Quantum free energy of scalar vibrations on the bilayer trellis lattice at T = 1/8

The infinite bilayer trellis lattice has sites A, B, C and D in each cell (r₁,r₂). The bonds are A–A(1,0), A–B, A–C, A–C(−1,0), A–C(0,−1), B–B(1,0), B–D, B–D(−1,0), B–D(0,−1), C–C(1,0), C–D, D–D(1,0) and their translates, where a bare letter means cell 0. Each site has one displacement u, with mass 1. Bonds have energy ½κ(u − u′)², with κ = 1 on every bond. With ħ and Boltzmann's constant 1, bound W, the excess of the quantum over the classical free energy per mode.

Bounds are rounded outwards (lower ones down, upper ones up), and the gaps between them come from the printed numbers.

W is the mean of g = T ln(sinh y/y), y = 4√x, over the eigenvalues x = ω² of D, the matrix of force constants. As a sum of T ln(1 + x/ν²) over Matsubara frequencies ν, g(x) has derivatives of alternating sign. The largest absolute row sum of D is 12, so x ≤ 12.

Summing the squares in a row of Dᵏ gives the diagonal of D²ᵏ.
D²: 6² + 6×1² = 42; D⁴: 42² + 2×12² + 2×11² + 2×10² + 9×2² + 6×1² = 2536; D⁶: 318² + 124² + 122² + 2×105² + 2×86² + 36² + 2×34² + 2×33² + 2×32² + 2×30² + 6×15² + 4×6² + 14×3² + 2² + 6×1² = 179490.

For k = 0, 1, …, the moments mₖ = ⟨xᵏ⟩ begin 1, 6, 42, 318, 2536, 21016, 179490, 1570890. The means of (12 − x)xᵏ begin 6, 30, 186, 1280, 9416, 72702.

A Gauss, Radau or Lobatto rule replaces the spectrum by a few weighted nodes with the same moments up to order K, fixing none, one or both ends of x's range as nodes. The others are the roots of a polynomial that is orthogonal under the weight which vanishes at those ends. The rule integrates a Hermite interpolant of g, whose remainder has one sign, so rules with a node at 0 give lower bounds and the others upper bounds.
K = 1: Lobatto gives (1/2) g(0) + (1/2) g(12), so W ≥ 0.658.
   Gauss gives g(6), so W ≤ 0.853.
K = 2: Radau gives (1/7) g(0) + (6/7) g(7), so W ≥ 0.806.
   Radau gives (6/7) g(5) + (1/7) g(12) ≈ 0.6493 + 0.1881, so W ≤ 0.838.
K = 3: Lobatto gives (3/31) g(0) + (750/899) g(31/5) + (2/29) g(12) ≈ 0 + 0.7267 + 0.0908, so W ≥ 0.817.
   Gauss, from the roots of x² − 11x + 24, gives (2/5) g(3) + (3/5) g(8) ≈ 0.215 + 0.615, so W ≤ 0.830.
K = 4: Radau, from the roots of 12x² − 155x + 449, gives (23/449) g(0) + 0.50516 g(4.3863) + 0.44362 g(8.5304) ≈ 0 + 0.35100 + 0.47309, so W ≥ 0.8240.
   Radau, from the roots of 18x² − 175x + 317, gives 0.295046 g(2.40769) + 0.6765 g(7.315) + (23/809) g(12) ≈ 0.13601 + 0.65486 + 0.03744, so W ≤ 0.8284.
K = 5: Lobatto, from the roots of 951x² − 11100x + 28244, gives 0.03939 g(0) + 0.40042 g(3.7481) + 0.54539 g(7.9238) + 0.01480 g(12) ≈ 0 + 0.25046 + 0.55530 + 0.01949, so W ≥ 0.8252.
   Gauss, from the roots of 69x³ − 1128x² + 5186x − 5682, gives 0.16682 g(1.5950) + 0.54006 g(5.7082) + 0.29312 g(9.0446) ≈ 0.05711 + 0.44598 + 0.32423, so W ≤ 0.8274.
K = 6: Radau, from the roots of 2841x³ − 52596x² + 292989x − 464131, gives 0.02540 g(0) + 0.239915 g(2.70799) + 0.5236873 g(6.445664) + 0.210993 g(9.35955) ≈ 0 + 0.120103 + 0.467665 + 0.238415, so W ≥ 0.82618.
   Radau, from the roots of 6675x³ − 99894x² + 411975x − 387161, gives 0.13233 g(1.3313) + 0.46763 g(5.1129) + 0.393134 g(8.52117) + 0.0069107 g(12) ≈ 0.03958 + 0.35945 + 0.41897 + 0.00910, so W ≤ 0.82710.

Gaps are relative to the last row's midpoint, W ≈ 0.827, and some odd K are skipped.
K | W ≥ | W ≤ | gap/W
6 | 0.82618 | 0.82710 | 0.11%
7 | 0.82637 | 0.82687 | 0.060%
8 | 0.82657 | 0.82682 | 0.030%
10 | 0.826662 | 0.826731 | 0.0083%
12 | 0.826687 | 0.826709 | 0.0027%
14 | 0.8266953 | 0.8267021 | 0.00082%
16 | 0.8266976 | 0.8266998 | 0.00027%
18 | 0.82669836 | 0.82669909 | 8.8×10⁻⁵%
These rules and 20 exact moments took 0.2 s. The Wigner–Kirkwood series begins 2 − 112/15 + 54272/945 − 2596864/4725 ≈ −497.6, with growing terms. Over a range of T, K = 8 gives:
T | W ≥ | W ≤
1/2 | 0.419062 | 0.419063
1/4 | 0.636276 | 0.636289
1/8 | 0.82657 | 0.82682
1/16 | 0.96429 | 0.96514
1/32 | 1.0544 | 1.0560

Doubling the mass of every C changes the moments to 1, 21/4, 271/8, 969/4, 58987/32, …, and K = 18 then gives 0.75077052 ≤ W′ ≤ 0.75077122. The reduced isotopic partition-function ratio r per C has ln r = 4(W − W′)/T, so 2.429668 ≤ ln r ≤ 2.429715, where Bigeleisen and Mayer's first-order formula gives 8.00.